The one-dimensional soft-Coulomb model of H–He–H

Four electrons on a continuous line repel by w(r) = 1/√(r² + 2.25), in atomic units. Fixed nuclei of charges 1, 2 and 1 at x = −2.25, 0.75 and 2.25 attract each with v(x) = −1/√((x + 2.25)² + 2.25) − 2/√((x − 0.75)² + 2.25) − 1/√((x − 2.25)² + 2.25). E is the lowest singlet, and E′ the lowest triplet. Nuclear repulsion is not included.

Bounds, including those on v, orbital energies and Onsager's cost, are rounded outwards (lower ones down, upper ones up). Gaps and the percentage recovered come from the printed numbers.

Cutting the line at ±21 with Neumann conditions can only lower E, and v ≥ −0.195 outside. With one, two, three or four electrons out there, their repulsion dropped and the rest bounded as below, the energy is at least −3.843 − 0.195 = −4.038, −3.155 − 2 × 0.195 = −3.545, −1.832 − 3 × 0.195 = −2.417 or −4 × 0.195 = −0.780. So a lower bound for |x| < 21 holds on the whole line, up to −4.038.

At the nuclei, v(−2.25) = −2/3 − 2/√11.25 − 1/√22.5 = −1.474, v(0.75) = −1/√11.25 − 4/3 − 1/√4.5 = −2.103 and v(2.25) = −1/√22.5 − 2/√4.5 − 2/3 = −1.820. Inside the cuts, orbitals 1 to 6 have energies of at least −1.832, −1.401, −1.099, −0.821, −0.625, −0.487. Dropping w gives E ≥ −2 × 1.832 − 2 × 1.401 = −6.466.

Onsager: w is positive definite, so the four electrons with countercharges 1.1, 1.2 and 1.1 at −2.25, 0.75 and 2.25 have energy ≥ 0, self-terms included. In place of their repulsion, v becomes 0.1/√((x + 2.25)² + 2.25) − 0.8/√((x − 0.75)² + 2.25) + 0.1/√((x − 2.25)² + 2.25), at a cost of ½(4 + 1.1² + 1.2² + 1.1²)w(0) + 1.32w(1.5) + 1.32w(3) + 1.21w(4.5) ≤ 3.891. The new levels inside the cuts give E ≥ −2 × 0.290 − 2 × 0.099 − 3.891 = −4.669, recovering 78% of w's effect (about 2.30).

A preliminary trial state gives E ≤ −4.16. Bazley's inequality w ≥ P[P(w + c)⁻¹P]⁻¹P − c holds for any projection P and shift c > 0. If P keeps the orbital products with energy under the cutoff −4.16 + 6c, all others stay at or above −4.16, and a finite matrix gives the bound. Projected singly, the pairs in the orbitals (1,1,2,2), even or odd under exchange, would trade means for harmonic means:
pair | number | ⟨w⟩ | 1/⟨1/(w + 0.1)⟩ − 0.1
(1,1) even | 1 | 0.528 | 0.500
(1,2) odd | 3 | 0.423 − 0.064 ≈ 0.359 | 0.334
(1,2) even | 1 | 0.423 + 0.064 ≈ 0.487 | 0.449
(2,2) even | 1 | 0.413 | 0.354
First order is about −6.466 + 0.528 + 3 × 0.359 + 0.487 + 0.413 ≈ −3.961. The cutoff −3.56 keeps 544 singlets and gives −4.166. The best trial state's main configurations in the first eight orbitals have these uncertified weights.
orbitals | energy | in that matrix's lowest state | in the best trial state
(1,1,2,2) | −2 × 1.832 − 2 × 1.401 = −6.466 | 0.6273 | 0.6260
(1,1,2,4) | −2 × 1.832 − 1.401 − 0.821 = −5.886 | 0.2116 | 0.2119
(1,2,2,3) | −1.832 − 2 × 1.401 − 1.099 = −5.733 | 0.0566 | 0.0570
(1,1,2,3) | −2 × 1.832 − 1.401 − 1.099 = −6.164 | 0.0446 | 0.0446
(1,1,3,3) | −2 × 1.832 − 2 × 1.099 = −5.862 | 0.0267 | 0.0267
(1,1,4,4) | −2 × 1.832 − 2 × 0.821 = −5.306 | 0.0064 | 0.0065
(1,1,2,6) | −2 × 1.832 − 1.401 − 0.487 = −5.552 | 0.0053 | 0.0053
all others | – | 0.0215 | 0.0220

Rayleigh–Ritz with walls at ±21 gives upper bounds, and gaps are relative to w's effect, 2.30.
c | cutoff | Neumann states | lower | upper | gap | time
0.1 | −3.56 | 544 | −4.1654 | −4.1633 | 0.091% | 0.45 s
0.2 | −2.96 | 1354 | −4.16435 | −4.16349 | 0.037% | 1.5 s
With fewer states, Neumann cuts at ±5 give −4.222 inside but only −4.955 outside, and walls there give −4.085. Neumann cuts at ±9 give −4.166 inside but only −4.314 outside, and walls there give −4.162. Altogether −4.16435 ≤ E ≤ −4.16349.

The same method encloses the other state.
state | bound without w (inside the cuts) | main orbitals and weight | lower | upper | minus E
lowest triplet | −6.164 | (1,1,2,3), 62% | −4.0628 | −4.0612 | [0.10069, 0.10315]

Moving the three nuclei gives:
spacings | nuclear repulsion | that plus E | E′ − E
2, 0.5 | 2w(0.5) + 2w(2) + w(2.5) = 2.4079 | [−2.1178, −2.1159] | [0.1129, 0.1347]
2.5, 1 | 2w(1) + 2w(2.5) + w(3.5) = 2.0580 | [−2.2945, −2.2922] | [0.1192, 0.1258]
3, 1.5 | 2w(1.5) + 2w(3) + w(4.5) = 1.749912 | [−2.41444, −2.41357] | [0.10069, 0.10315]
3.5, 2 | 2w(2) + 2w(3.5) + w(5.5) = 1.5006 | [−2.4784, −2.4765] | [0.0700, 0.0756]
4.5, 3 | 2w(3) + 2w(4.5) + w(7.5) = 1.1487 | [−2.5071, −2.5044] | [0.0189, 0.0249]
The total falls at each step outwards.